Lehmann's bounds on three ¹A₁ levels of He₂H³⁺ (isosceles triangle with apex angle 30°, R = 1.25 bohr)

Two electrons move in the continuum around fixed nuclei: He(1) and He(2) are each a distance R from H, at an angle of 30°, where R = 1.25. In atomic units Ĥ = h₁ + h₂ + 1/r₁₂, with h = −∇²/2 − 2/r_He(1) − 1/r_H − 2/r_He(2). Energies omit the nuclear repulsion, 4/0.647 + 2·2/1.25 ≈ 9.382. The point group is C2v, with He(1) at (0, 0.32, −0.24), H at (0, 0, 0.97) and He(2) at (0, −0.32, −0.24). In the sector ¹A₁ (totally symmetric), the levels are E₀ ≤ E₁ ≤ …, with each multiplet counted once. Enclose the lowest few together.

Energy bounds are rounded outwards (lower ones and ρ down, upper ones up), and certified gaps are rounded up. Heights above E₀ and their percentages come from the printed bounds.

The states of h below −0.6 are counted by the eigenvalues above 1 of its Birman–Schwinger kernel. Expanding that in 1950 Sturmians, with a bound on the rest, shows that eigenvalue number 31 is at most 0.932, so there are only 30: 13×a₁ + 7×b₂ + 7×b₁ + 3×a₂. Gaussian orbitals |i⟩ approximate those, and 3×b₂ + 4×a₁ + 2×b₁ + a₂ more allow for correlation. Bounds on their residuals prove h ≥ Σ eᵢ|i⟩⟨i| − 0.6(1 − P), where P projects on all 40. These are the main ones used below, with their radius about the centre of charge, their mean inverse distance from each kind of centre (which shows where they sit) and their e:

orbital | √⟨r²⟩ | ⟨1/r_He(1)⟩ | ⟨1/r_H⟩ | e
1a₁ | 0.669 | 2.13 | 0.86 | −6.132
2a₁ | 1.25 | 0.93 | 1.44 | −2.995
3a₁ | 1.9 | 0.79 | 0.52 | −2.128
4a₁ | 2.1 | 0.60 | 0.69 | −1.484
5a₁ | 2.6 | 0.51 | 0.51 | −1.333
6a₁ | 2.7 | 0.48 | 0.52 | −1.316
7a₁ | 3.7 | 0.40 | 0.31 | −1.067

Without repulsion a configuration has its bare energy, the sum of its e. A state with an electron outside P is only known to lie above −6.132 − 0.6 = −6.732, a ceiling on every bound from these orbitals. Bazley's projection restores part of the repulsion: by Cauchy–Schwarz, 1/r₁₂ is at least the operator that is (Q r₁₂ Q)⁻¹ on a set Q of configurations and 0 elsewhere, so that replacement lowers every level.

Alone in Q, a configuration is lifted by 1/⟨r₁₂⟩, which is less than its true ⟨1/r₁₂⟩, while the others stay at their bare energies. The lowest few are:

sector | configuration | bare | ⟨r₁₂⟩ | bare + 1/⟨r₁₂⟩ | ⟨1/r₁₂⟩
¹A₁ | (1a₁)² | −6.132 − 6.132 = −12.264 | 0.8203 | −11.04 | 1.61
¹A₁ | 1a₁ 2a₁ | −6.132 − 2.995 = −9.127 | 1.300 | −8.36 | 1.01
¹A₁ | 1a₁ 3a₁ | −6.132 − 2.128 = −8.260 | 1.755 | −7.69 | 0.796
¹A₁ | 1a₁ 4a₁ | −6.132 − 1.484 = −7.616 | 2.045 | −7.13 | 0.611
¹A₁ | 1a₁ 5a₁ | −6.132 − 1.333 = −7.465 | 2.482 | −7.06 | 0.514
¹A₁ | 1a₁ 6a₁ | −6.132 − 1.316 = −7.448 | 2.634 | −7.07 | 0.487
¹A₁ | 1a₁ 7a₁ | −6.132 − 1.067 = −7.199 | 3.471 | −6.91 | 0.404

That projection supplies a ρ ≤ Eₙ. Take the lowest n Ritz functions ψ of K correlated Gaussians, with upper bounds λ and residuals r = (Ĥ − λ)ψ. If their matrix of (Ĥ − x)(Ĥ − ρ) has k negative eigenvalues, then at least k levels lie between x and ρ, so Eₙ₋ₖ > x. That is Lehmann's bound. Even with half its kinetic energy, h is certified to stay above −8.8. So with T the electrons' kinetic energy and any s > 0, Ĥ + c ≥ (T + s)/2 for c = 17.6 + s/2. Dividing the product by Ĥ + c gives a weighted bound, in which (ρ + c)μ takes the place of ‖r‖² when x is near λ, for a certified μ ≥ 2⟨r|(T + s)⁻¹|r⟩. For comparison, "one by one" estimates the gap from applying that to single functions from the top down, each taking as its ρ the better of the result for the level above and Bazley's bound on it.

¹A₁ has 17·18/2 (a₁⊗a₁) + 10·11/2 (b₂⊗b₂) + 9·10/2 (b₁⊗b₁) + 4·5/2 (a₂⊗a₂) = 263 configurations. With Q made from the lowest orbitals:

orbitals | size of Q | E₀ ≥ | E₁ ≥ | E₂ ≥ | E₃ ≥
1 | 1 | −11.045 | −9.127 | −8.260 | −7.616
2 | 2 | −11.027 | −9.127 | −8.260 | −7.616
3 | 4 | −11.013 | −8.342 | −8.260 | −7.616
4 | 5 | −11.008 | −8.341 | −8.260 | −7.616
6 | 12 | −10.981 | −8.336 | −7.654 | −7.465
9 | 21 | −10.976 | −8.322 | −7.653 | −7.448
13 | 34 | −10.970 | −8.309 | −7.650 | −7.199
30 | 153 | −10.956 | −8.300 | −7.624 | −7.106
35 | 207 | −10.930 | −8.249 | −7.618 | −7.094
40 | 263 | −10.847 | −8.239 | −7.574 | −7.093

Take n = 3, ρ = −7.093, s = 5 and c = 20.1. In brackets is each Ritz value's gap to its weighted lower bound, with both rounded outwards:

K | λ₀ | λ₁ | λ₂ | seconds
12 | −10.724 (0.249) | −8.145 (0.993) | −7.514 (1.398) | 1
24 | −10.750 (0.050) | −8.185 (0.326) | −7.533 (0.558) | 2.0
48 | −10.7552 (0.0084) | −8.196 (0.057) | −7.542 (0.087) | 5.2
96 | −10.7561 (0.0014) | −8.1984 (0.0081) | −7.544 (0.013) | 16
192 | −10.75623 (0.00017) | −8.19875 (0.00099) | −7.5441 (0.0020) | 51
384 | −10.756249 (0.000021) | −8.19878 (0.00013) | −7.54420 (0.00029) | 210

At K = 384, the certified gaps compare with the estimates from the matrix's diagonal alone:

level | ‖r‖²/(ρ − λ) | unweighted gap | μ(ρ + c)/(ρ − λ) | weighted gap | one by one
E₀ | 0.230/3.663249 ≈ 0.063 | 0.064 | 5.67×10⁻⁶·13.007/3.663249 ≈ 2.0×10⁻⁵ | 0.000021 | 2.6×10⁻⁵
E₁ | 0.215/1.10578 ≈ 0.19 | 0.20 | 1.08×10⁻⁵·13.007/1.10578 ≈ 0.00013 | 0.00013 | 0.00021
E₂ | 0.230/0.45120 ≈ 0.51 | 0.52 | 9.53×10⁻⁶·13.007/0.45120 ≈ 0.00027 | 0.00029 | 0.00027

level | leading configurations (uncertified) | best enclosure | height above E₀
E₀ | (1a₁)² 98% | [−10.756270, −10.756249] | —
E₁ | 1a₁ 2a₁ 95% | [−8.19891, −8.19878] | [2.557339, 2.557490] (±0.0030%)
E₂ | 1a₁ 3a₁ 91%, 1a₁ 7a₁ 6% | [−7.54449, −7.54420] | [3.211759, 3.212070] (±0.0048%)